Anticommutation bounds for the Kitaev model in a field on a trivalent cage of 6 quadrilaterals and 4 hexagons

With Pauli matrices X, Y, Z on 16 sites, H is the sum of
XᵢXⱼ on i–j = 1–10, 2–11, 3–4, 5–8, 6–15, 7–16, 9–12, 13–14
2YᵢYⱼ on i–j = 1–4, 2–3, 5–6, 7–8, 9–10, 11–12, 13–16, 14–15
2ZᵢZⱼ on i–j = 1–2, 3–14, 4–5, 6–7, 8–9, 10–11, 12–13, 15–16
−Zᵢ on every site
Bound its lowest eigenvalue E₀.

Bounds, including those on the stars' eigenvalues, are rounded outwards (lower ones down, upper ones up). Percentages come from the printed bounds.

The 40 terms alone give E₀ ≥ −24×1 − 16×2 = −56. If strings P anticommute in pairs, (Σ cP)² = Σ c². Split H into such groups, and add up their minima:
  X₁X₁₀ + 2Y₉Y₁₀ + 2Z₁₀Z₁₁ ≥ −3
  X₂X₁₁ + 2Y₂Y₃ + 2Z₁Z₂ ≥ −3
  X₃X₄ + 2Y₁Y₄ + 2Z₄Z₅ ≥ −3
  X₅X₈ + 2Y₇Y₈ + 2Z₈Z₉ ≥ −3
  X₆X₁₅ + 2Y₅Y₆ + 2Z₆Z₇ ≥ −3
  X₇X₁₆ + 2Y₁₃Y₁₆ + 2Z₁₅Z₁₆ ≥ −3
  X₉X₁₂ + 2Y₁₁Y₁₂ + 2Z₁₂Z₁₃ ≥ −3
  X₁₃X₁₄ + 2Y₁₄Y₁₅ + 2Z₃Z₁₄ ≥ −3
  the 16 terms left, one by one, ≥ −16
So E₀ ≥ −8×3 − 16×1 ≥ −40.000.

Halving some terms between two groups does better:
  0.5X₁X₁₀ + Y₁Y₄ − Z₁ ≥ −1.5
  0.5X₁X₁₀ + Y₉Y₁₀ − Z₁₀ ≥ −1.5
  0.5X₂X₁₁ + Y₂Y₃ + 2Z₁Z₂ ≥ −√5.25
  0.5X₂X₁₁ + Y₁₁Y₁₂ + 2Z₁₀Z₁₁ ≥ −√5.25
  0.5X₃X₄ + Y₁Y₄ + 2Z₄Z₅ ≥ −√5.25
  0.5X₃X₄ + Y₂Y₃ − Z₃ ≥ −1.5
  0.5X₅X₈ + Y₅Y₆ − Z₅ ≥ −1.5
  0.5X₅X₈ + Y₇Y₈ + 2Z₈Z₉ ≥ −√5.25
  0.5X₆X₁₅ + Y₅Y₆ + 2Z₆Z₇ ≥ −√5.25
  0.5X₆X₁₅ + Y₁₄Y₁₅ − Z₁₅ ≥ −1.5
  0.5X₇X₁₆ + Y₇Y₈ − Z₇ ≥ −1.5
  0.5X₇X₁₆ + Y₁₃Y₁₆ + 2Z₁₅Z₁₆ ≥ −√5.25
  0.5X₉X₁₂ + Y₉Y₁₀ − Z₉ ≥ −1.5
  0.5X₉X₁₂ + Y₁₁Y₁₂ + 2Z₁₂Z₁₃ ≥ −√5.25
  0.5X₁₃X₁₄ + Y₁₃Y₁₆ − Z₁₃ ≥ −1.5
  0.5X₁₃X₁₄ + Y₁₄Y₁₅ + 2Z₃Z₁₄ ≥ −√5.25
  the 8 terms left, one by one, ≥ −8
So E₀ ≥ −8×1.5 − 8×√5.25 − 8×1 ≥ −38.331.

Or split H into stars, each with the field on a site and half of each of its bonds. Their lowest eigenvalues are at least −2.292 for {1…16}, so E₀ ≥ −36.672.

From above, take a stabilizer state with Z₂ = Z₃ = Z₄ = Z₇ = Z₈ = Z₁₁ = Z₁₂ = Z₁₅ = +1 and Y₅Y₆ = Y₉Y₁₀ = Y₁₃Y₁₆ = Z₁Z₂ = Z₃Z₁₄ = −1. Then Z₁ = Z₁Z₂·Z₂ = −1 (frustrated) and Z₁₄ = Z₃Z₁₄·Z₃ = −1 (frustrated). The other 25 terms average 0, as each anticommutes with one of these (X₁X₁₀ with Y₉Y₁₀, X₂X₁₁ with Z₂, X₃X₄ with Z₃, X₅X₈ with Z₈, X₆X₁₅ with Z₁₅, X₇X₁₆ with Z₇, X₉X₁₂ with Z₁₂, X₁₃X₁₄ with Y₁₃Y₁₆, …). So E₀ ≤ −5×2 − 8×1 + 2×1 = −16.

A Lanczos vector on 65,536 states certifies E₀ ≤ −23.78376. Relative to that upper bound, the groups are 61% off, the stars 54% and the stabilizer state 33%. A moment bound minimizes ⟨H⟩ requiring only ⟨O†O⟩ ≥ 0, for O in the span of 1 and:
  the 48 single Paulis (42 moments after symmetry): E₀ ≥ −40.042, 68% off
  the 40 terms, knowing only which anticommute (Lovász): E₀ ≥ −36.661, 54% off
  the terms, with their true products (106 moments): E₀ ≥ −25.899, 8.9% off
  + all strings on a site or bond (630 moments, 0.9 s): E₀ ≥ −24.913, 4.7% off
  + products of touching terms (925 moments, 2 s): E₀ ≥ −24.127, 1.4% off

Uncertified means of each type of term:
term | Lovász | last relaxation | a ground state
XX | −0.218 | −0.376 | −0.366
YY | −0.436 | −0.678 | −0.682
ZZ | −0.873 | −0.471 | −0.479
Z | 0.873 | 0.171 | 0.144